The saturation field of the spin-1 XX trimerized chain with biquadratic exchange

Each cell n ∈ ℤ has spins aₙ, bₙ and cₙ of length 1 (ħ = 1), and

H = H₀ − h Sᶻ_total, with H₀ = Σₙ [aˣₙbˣₙ + aʸₙbʸₙ + bˣₙcˣₙ + bʸₙcʸₙ − (cˣₙaˣₙ₊₁ + cʸₙaʸₙ₊₁) − (aₙ·bₙ)² − (bₙ·cₙ)²].

Bracket h_sat, the least h at which the polarized state is a ground state.

Bounds and percentage ranges are rounded outwards (lower ends down, upper ends up). Excesses come from the printed numbers.

The polarized state has ⟨H₀⟩ = −2 per cell. A magnon (one spin lowered by a step) of momentum k costs an eigenvalue of h + T, where the Hermitian matrix T has

T_aa = 0, T_bb = 0, T_cc = 0, T_ab = 1, T_ac = −e^(−ik), T_bc = 1.

With u = cos k, det(h + T) = h³ − 3h − 2u. This is (h − 2)(h + 1)² at k = 0 and (h + 2)(h − 1)² at k = π. Over all k, the largest root in h occurs at k = 0. Below it a magnon lowers the energy, so h_sat ≥ h₁ = 2, where det(h + T) = −2(u − 1).

N magnons that change H₀ by E prove h_sat ≥ −E/N. A site named twice is lowered twice. On Bloch sums of the magnon pairs a₁a₁, a₁b₁, b₁b₁ and b₁c₁ with momentum 0, H₀ changes by [[−1, 2, −1, 0], [2, −1, 2, 0], [−1, 2, −2, 2], [0, 0, 2, −1]], with lowest level at most −5.1446, so h_sat ≥ 2.5723, above h₁. Each row below limits the span from the first magnon to the last, in sites ordered a₁, b₁, c₁, a₂, …, which cramps the larger N.

N | greatest span | states | momentum | mean span | h_sat ≥ | above h₁?
2 | 48 | 147 | 0 | 0.5 | 2.9733 | yes
3 | 24 | 972 | 0 | 4.5 | 2.6685 | yes
4 | 12 | 1290 | 0 | 6.9 | 2.9634 | yes
5 | 8 | 1134 | 0 | 6.0 | 2.7512 | yes
6 | 6 | 648 | 0 | 5.5 | 2.6183 | yes

The two magnons favour b₁b₁ (35%), a₁b₁ (18%) and b₁c₁ (18%), with the rest spread over other configurations.

From above, H is the sum of the translates of

K = aˣ₁bˣ₁ + aʸ₁bʸ₁ + bˣ₁cˣ₁ + bʸ₁cʸ₁ − (cˣ₁aˣ₂ + cʸ₁aʸ₂) − (a₁·b₁)² − (b₁·c₁)² − h[(1/2) (aᶻ₁ + aᶻ₂) + bᶻ₁ + cᶻ₁],

whose polarized state lies below all its states with 1, 2, 3 and 4 magnons beyond h ≈ 2.000, 3.526, 2.973 and 2.466 respectively (no larger number needs more than the highest of these), so h_sat ≤ 3.526. Longer runs of sites, and added terms that cancel between translates, give these upper bounds:

best cluster tried of each length | equal shares | best terms added | excess over 2.9733 | time
a₁…a₂ | 3.526 | 3.059 | 2.9% | 0.09 s
c₁…a₃ | 3.916 | 3.010 | 1.2% | 0.2 s
b₁…a₃ | 4.763 | 2.990 | 0.56% | 1 s

So 2.9733 ≤ h_sat ≤ 2.990, which exceeds h₁ by 48.6 to 49.5%. The lower bound comes from the row with N = 2 and greatest span 48, and the upper from the row b₁…a₃, by separate certificates that are not printed.

With coupling g on (aₙ·bₙ)² + (bₙ·cₙ)², and 2, 3 and 4 magnons kept within spans of only 32, 16 and 10 sites, which can understate or hide their binding:

g | h₁ | reached at | from 2 to 4 magnons | best upper bound on b₁…a₃
−0.25 | 2 | k = 0 | not needed | 2.0001
−0.5 | 2 | k = 0 | 2.1698 (N = 2) | 2.2178
−1.5 | 2 | k = 0 | 3.9031 (N = 2) | 3.9088
−2 | 2 | k = 0 | 4.8668 (N = 2) | 4.8694
−3 | 2 | k = 0 | 6.8293 (N = 2) | 6.8302